Choosing moments to bound the energy of a seven-site cluster with 11 bonds in the Hubbard model

The seven sites have one orbital each, and the 11 bonds are 1–2–…–7, 1–4, 1–5, 2–7, 3–5 and 4–6. The Hamiltonian is H = −t Σ hᵢⱼ + U Σ nᵢ↑nᵢ↓, where hᵢⱼ = Σσ (c†ᵢσ cⱼσ + h.c.) hops along a bond. Here t = 1 and U = 6, so energies are in units of t.

E₀ is the lowest energy of this finite lattice model with seven electrons. Which of 11 families of constraints raise a lower bound on it most cheaply?

Bounds are rounded outwards (lower ones down, upper ones up), and in the table of candidates, shares between 1.5% and 2% are rounded down. Unless stated otherwise, gaps and percentages come from the printed numbers.

The one-electron levels are −3.302, −1, −0.760, 0, 1, 1.660 and 2.402, so seven free electrons leave an open shell, with one in the orbital at 0, at a total of −10.12. With the interaction, the best determinant found gives E₀ ≤ −2.7647, and a Lanczos vector of spin 1/2 over 1225 determinants gives E₀ ≤ −3.3863. Their difference, 0.6216, serves as the correlation energy.

A ground state chosen with total Sᶻ = ½ makes the matrix ⟨A†B⟩ positive semidefinite for A, B in any list of operators, and has ⟨A†(Σnᵢ − 7)⟩ = ⟨A†(Sᶻ − ½)⟩ = 0, so the least ⟨H⟩ under these conditions is a lower bound. The first list has 1, cᵢσ, nᵢ, nᵢ↑nᵢ↓, cᵢ↑cᵢ↓, the spins Sᵢ and their adjoints. Averaging over the four permutations of the sites that preserve H leaves 165 unknown moments, and the bound is −9.2140. No state has the optimal moments found. They make site 2 empty, single and double with probabilities p₀ = 0.000, p₁ = 1.000 and p₂ = 0.000, for which Cauchy–Schwarz limits √(⟨h₁₂⟩² + ⟨h₂₃⟩² + ⟨h₂₇⟩²) to √(8p₁)(√p₀ + √p₂) = 0.00, yet they have √(1.048² + 1.048² + 1.188²) = 1.90.

At site 1 the equations of motion are
  [c₁↑, H] = −c₂↑ − c₄↑ − c₅↑ + 6n₁↓c₁↑,
  [n₁↓c₁↑, H] = 6n₁↓c₁↑ − (n₁↓c₂↑ − S⁻₁c₂↓ + c†₂↓c₁↑c₁↓) − (n₁↓c₄↑ − S⁻₁c₄↓ + c†₄↓c₁↑c₁↓) − (n₁↓c₅↑ − S⁻₁c₅↓ + c†₅↓c₁↑c₁↓).
They suggest some of these 11 candidates, each taken together with adjoints, spin-rotated images and i ↔ j:
- Hubbard operators: nᵢ↓cᵢ↑ on the 7 sites
- spin-flip hops: c†ᵢ↑cⱼ↓ on the 11 bonds
- triplet pairs: cᵢ↑cⱼ↑ on the 11 bonds
- spin-dressed electrons: Sᶻᵢcⱼ↑ + S⁻ᵢcⱼ↓ on the 11 bonds
- charge-dressed electrons: nᵢcⱼ↑ on the 11 bonds
- pair-dressed holes: c†ⱼ↓cᵢ↑cᵢ↓ on the 11 bonds
- electron triples: cᵢ↑cᵢ↓cⱼ↑ on the 11 bonds
- distant charge dressings: nᵢcₖ↑ on the 10 pairs i, k two bonds apart
- distant pairs: cᵢσ cₖσ′ on the 10 pairs i, k two bonds apart
- three-site density matrices: ρ ⪰ 0 on the 19 connected triples
- stationarity conditions: ⟨[H, A†B]⟩ = 0, true of any eigenstate, for A and B of the form cᵢ↑ or nᵢ↓cᵢ↑

Each round tries every candidate left. The table gives the share of the remaining gap that it closes, and in brackets the moments that it adds. Of those that close at least 2% and a third of the round's largest share, the best per added moment is kept. A row ends when its family is kept. We stop after six rounds. Figures for sets whose bounds aren't printed use unrounded values.

candidate | round 1 | round 2 | round 3 | round 4 | round 5 | round 6
Hubbard operators | 77% (68)
spin-flip hops | 0.3% (233) | 0% (211) | 4% (173) | 0.4% (115) | 0.3% (87) | 0.3% (87)
triplet pairs | 0.1% (87) | 0% (76) | 0.1% (76) | 0.2% (215) | 0.1% (179) | <0.1% (179)
spin-dressed electrons | 0% (277) | 64% (321)
charge-dressed electrons | 58% (256) | 14% (294) | 7% (450) | 9% (450) | 14% (562) | 10% (562)
pair-dressed holes | 38% (228) | 6% (290) | 8% (452) | 10% (416)
electron triples | 0% (230) | 0% (206) | <0.1% (184) | 1% (184) | 5% (62)
distant charge dressings | 14% (250) | 3% (288) | 1.9% (512) | 3% (490) | 7% (647) | 4% (647)
distant pairs | 10% (174) | 0% (152) | 10% (152)
three-site density matrices | 67% (1277) | 36% (1209) | 20% (1010) | 13% (998) | 15% (816) | 11% (816)
stationarity conditions | 0% (84) | 0.2% (63) | 1% (63) | 0.5% (62) | 1% (42) | 1% (42)

round | added | moments | largest block | seconds for the kept set | E₀ ≥ | gap/correlation energy
1 | Hubbard operators | 233 | 14 | 0.09 | −4.7535 | 220%
2 | spin-dressed electrons | 554 | 21 | 0.3 | −3.8800 | 79%
3 | distant pairs | 706 | 21 | 0.4 | −3.8319 | 72%
4 | pair-dressed holes | 1122 | 32 | 0.8 | −3.7872 | 64%
5 | electron triples | 1184 | 32 | 1.3 | −3.7658 | 61%
6 | charge-dressed electrons | 1746 | 43 | 3.1 | −3.7291 | 55%

The spin-dressed electrons work together with the Hubbard operators: they raise the bound by under 0.001 in round 1, but by 0.8735 in round 2. Once the Hubbard operators are in, the gain from three-site density matrices falls from 3.911 to 0.497. Leaving one family out of the final set multiplies its gap by 3.3 (Hubbard operators), 2.1 (spin-dressed electrons), 1.16 (distant pairs), 1.17 (pair-dressed holes), 1.01 (electron triples) and 1.11 (charge-dressed electrons).

Here are some uncertified moments of the optima found, beside the symmetry-averaged trial state's. Spin correlations are left out where the energy needn't fix them yet.

moment | round 1 | round 2 | round 6 | trial state
⟨n₁⟩ | 1.000 | 0.999 | 1.001 | 1.021
⟨n₂⟩ | 1.006 | 1.013 | 1.012 | 1.041
⟨n₄⟩ | 0.993 | 0.987 | 0.983 | 0.924
⟨n₆⟩ | 1.004 | 1.006 | 1.009 | 1.038
⟨n₇⟩ | 1.006 | 1.011 | 1.011 | 1.030
⟨n₁↑n₁↓⟩ | 0.053 | 0.054 | 0.057 | 0.066
⟨n₂↑n₂↓⟩ | 0.077 | 0.082 | 0.080 | 0.109
⟨n₄↑n₄↓⟩ | 0.066 | 0.068 | 0.064 | 0.050
⟨n₆↑n₆↓⟩ | 0.068 | 0.073 | 0.073 | 0.093
⟨n₇↑n₇↓⟩ | 0.061 | 0.071 | 0.069 | 0.087
⟨h₁₂⟩ | 0.703 | 0.668 | 0.657 | 0.778
⟨h₁₄⟩ | 0.578 | 0.488 | 0.483 | 0.325
⟨h₂₇⟩ | 0.864 | 0.831 | 0.774 | 0.671
⟨h₄₅⟩ | 0.691 | 0.611 | 0.568 | 1.148
⟨h₄₆⟩ | 0.648 | 0.547 | 0.522 | 0.386
⟨h₆₇⟩ | 0.860 | 0.882 | 0.885 | 1.057
⟨S₁·S₂⟩ | – | −0.298 | −0.279 | −0.338
⟨S₁·S₄⟩ | – | −0.255 | −0.212 | −0.009
⟨S₂·S₇⟩ | – | −0.354 | −0.336 | −0.220
⟨S₄·S₅⟩ | – | −0.142 | −0.161 | −0.558
⟨S₄·S₆⟩ | – | −0.189 | −0.178 | −0.019
⟨S₆·S₇⟩ | – | −0.391 | −0.422 | −0.527

With the multipliers checked in interval arithmetic, the families kept give −3.7291 ≤ E₀ ≤ −3.3863. For other values of U, here is the bracket with the first list and Hubbard operators, and the share of it that one more family closes.

U | −8 | −2 | 1 | 2 | 4 | 8 | 16
E₀ ≤ | −28.840 | −13.900 | −8.501 | −7.061 | −4.790 | −2.672 | −1.462
E₀ ≥ | −30.327 | −14.205 | −8.560 | −7.351 | −5.807 | −3.983 | −2.319
spin-flip hops | 0% | 3% | 0% | 0% | 0% | 0% | 0%
triplet pairs | 0% | 0% | 0% | 0% | 0% | 0% | 0%
spin-dressed electrons | 8% | 20% | 63% | 74% | 71% | 67% | 76%
charge-dressed electrons | 29% | 50% | 49% | 38% | 20% | 12% | 9%
pair-dressed holes | 20% | 37% | 17% | 18% | 11% | 5% | 4%
electron triples | 0% | 0% | 0% | 0% | 0% | 0% | 0%
distant charge dressings | 16% | 29% | 18% | 11% | 4% | 2% | 1%
distant pairs | 0% | 0% | 0% | 0% | 0% | 0% | 0%
three-site density matrices | 47% | 54% | 41% | 52% | 43% | 37% | 41%
stationarity conditions | 2% | 3% | 1% | 1% | 0.1% | 0.2% | <0.1%